Four estimates tested against bounds for two bosons and an impurity on an open chain of three sites

The bonds ⟨ij⟩ are 1–2, 2–3. Two bosons hop with amplitude −t and an impurity with −t′. Two bosons on one site have energy U, and each boson on the impurity's site adds V. On which side of the lowest eigenvalue E₀ do the usual estimates from three moments of a state φ fall?
  (a) t = 2; t′ = 2; U = 4; V = 3; φ is built from a configuration of lowest energy
  (b) t = 2; t′ = 1; U = 4; V = −2; φ is built from a configuration of lowest energy

Bounds are rounded outwards (lower ones down, upper ones up), while estimates and Ritz values are rounded to the nearest. Percentages come from the rounded numbers as printed.

(a) Let ψ depend on the particles' sites, in the order named. No off-diagonal element is positive, so by Perron–Frobenius some ground state is nonnegative and has every symmetry. Up to the site permutation (1 3), and exchanging the bosons, the amplitudes (with their weights) are ψ₁ on [1,1,1] (2), ψ₂ on [1,1,2] (2), ψ₃ on [1,1,3] (2), ψ₄ on [1,2,1] (4), ψ₅ on [1,2,2] (4), ψ₆ on [1,2,3] (4), ψ₇ on [1,3,1] (4), ψ₈ on [1,3,2] (2), ψ₉ on [2,2,1] (2), ψ₁₀ on [2,2,2] (1). The weight w counts the configurations that share an amplitude. H is symmetric for the squared norm Σ wψ², and ⟨H⟩ = Σ wψ(Hψ)/Σ wψ². On the amplitudes, H acts as
  (Hψ)₁ = 10ψ₁ − 2ψ₂ − 4ψ₄
  (Hψ)₂ = −2ψ₁ + 4ψ₂ − 2ψ₃ − 4ψ₅
  (Hψ)₃ = −2ψ₂ + 4ψ₃ − 4ψ₆
  (Hψ)₄ = −2ψ₁ + 3ψ₄ − 2ψ₅ − 2ψ₇ − 2ψ₉
  (Hψ)₅ = −2ψ₂ − 2ψ₄ + 3ψ₅ − 2ψ₆ − 2ψ₈ − 2ψ₁₀
  (Hψ)₆ = −2ψ₃ − 2ψ₅ − 2ψ₇ − 2ψ₉
  (Hψ)₇ = −2ψ₄ − 2ψ₆ + 3ψ₇ − 2ψ₈
  (Hψ)₈ = −4ψ₅ − 4ψ₇
  (Hψ)₉ = −4ψ₄ − 4ψ₆ + 4ψ₉ − 2ψ₁₀
  (Hψ)₁₀ = −8ψ₅ − 4ψ₉ + 10ψ₁₀

φ = (0, 0, 0, 0, 0, 1, 0, 0, 0, 0) has Hφ = (0, 0, −4, 0, −2, 0, −2, 0, −4, 0) and H²φ = (0, 16, −16, 16, −6, 24, −6, 16, −16, 32). Its means of H, H² and H³ are 0/4, 96/4, 352/4, so its energy is η = 0, with variance σ² = 24 and third central moment κ = 88. In the span of φ and Hφ, the Ritz values are η + y ± √(y² + σ²) with y = κ/(2σ²), here 11/6 ± √(121/36 + 24) ≈ −3.397, 7.064, and φ's squared overlap with the lower state is p = [1 + y/√(y² + σ²)]/2 ≈ 0.675.

For any positive ψ, the lowest level is a weighted average of the entry-by-entry ratios Hψ/ψ, as the overlap of ψ with that nonnegative ground state shows. So the least ratio is a lower bound (Barta), while ⟨H⟩ is an upper bound. ψ = (10, 23, 23, 26, 39, 44, 27, 47, 35, 29) gives Hψ = (−50, −130, −130, −144, −221, −248, −153, −264, −198, −162), with ratios of about −5, −5.65, −5.65, −5.54, −5.67, −5.64, −5.67, −5.62, −5.66, −5.59. The least gives E₀ ≥ −17/3 ≥ −5.6667, and ⟨H⟩ = (−1000 − 5980 − 5980 − 14976 − 34476 − 43648 − 16524 − 24816 − 13860 − 4698)/(200 + 1058 + 1058 + 2704 + 6084 + 7744 + 2916 + 4418 + 2450 + 841) ≤ −5.6308.

Hence −5.6667 ≤ E₀ ≤ −5.6308, a gap of 0.64% of the trial energy's depth below the best unsymmetrized configuration (at 0). Numerically (uncertified) E₀ ≈ −5.6312, so the lower bound has 99% of the slack.

Set against that enclosure, the estimates from φ (with the Ritz values and p unrounded) are
  Weinstein, η − σ: −4.899, above E₀
  Temple, η − σ²/(β − η) with the upper Ritz value for β: −3.397, above E₀
  Davidson, which multiplies the lower Ritz value's gain on η by 2 − p: −4.501, above E₀
  connected moments, η − σ⁴/κ: −6.545, below E₀
Temple's formula has returned the lower Ritz value, an upper bound: it needs a β that is at most the second level. Weinstein's interval η ± σ always holds some level, but here not the lowest.

(b) Now
  (Hψ)₁ = −ψ₂ − 4ψ₄
  (Hψ)₂ = −ψ₁ + 4ψ₂ − ψ₃ − 4ψ₅
  (Hψ)₃ = −ψ₂ + 4ψ₃ − 4ψ₆
  (Hψ)₄ = −2ψ₁ − 2ψ₄ − ψ₅ − 2ψ₇ − 2ψ₉
  (Hψ)₅ = −2ψ₂ − ψ₄ − 2ψ₅ − ψ₆ − 2ψ₈ − 2ψ₁₀
  (Hψ)₆ = −2ψ₃ − ψ₅ − 2ψ₇ − 2ψ₉
  (Hψ)₇ = −2ψ₄ − 2ψ₆ − 2ψ₇ − ψ₈
  (Hψ)₈ = −4ψ₅ − 2ψ₇
  (Hψ)₉ = −4ψ₄ − 4ψ₆ + 4ψ₉ − ψ₁₀
  (Hψ)₁₀ = −8ψ₅ − 2ψ₉

φ = (0, 0, 0, 1, 0, 0, 0, 0, 0, 0) has Hφ = (−4, 0, 0, −2, −1, 0, −2, 0, −4, 0) and H²φ = (8, 8, 0, 25, 4, 13, 8, 8, −8, 16). Its means of H, H² and H³ are −8/4, 100/4, −280/4, so η = −2, with σ² = 21 and κ = 64. The Ritz values are −10/21 ± √(1024/441 + 21) ≈ −5.305, 4.353, and p ≈ 0.658.

ψ = (17, 16, 8, 28, 40, 18, 21, 27, 20, 47) gives Hψ = (−128, −121, −56, −212, −306, −138, −161, −202, −151, −360), with ratios of about −7.53, −7.56, −7, −7.57, −7.65, −7.67, −7.67, −7.48, −7.55, −7.66. The least gives E₀ ≥ −23/3 ≥ −7.6667, and ⟨H⟩ = (−4352 − 3872 − 896 − 23744 − 48960 − 9936 − 13524 − 10908 − 6040 − 16920)/(578 + 512 + 128 + 3136 + 6400 + 1296 + 1764 + 1458 + 800 + 2209) ≤ −7.6118.

Hence −7.6667 ≤ E₀ ≤ −7.6118, a gap of 0.98% of the trial energy's depth below the best unsymmetrized configuration (at −2). Numerically E₀ ≈ −7.6125, so the lower bound has 99% of the slack.

Set against that enclosure, the estimates from φ (with the Ritz values and p unrounded) are
  Weinstein: −6.583, above E₀
  Temple: −5.305, above E₀
  Davidson: −6.437, above E₀
  connected moments: −8.891, below E₀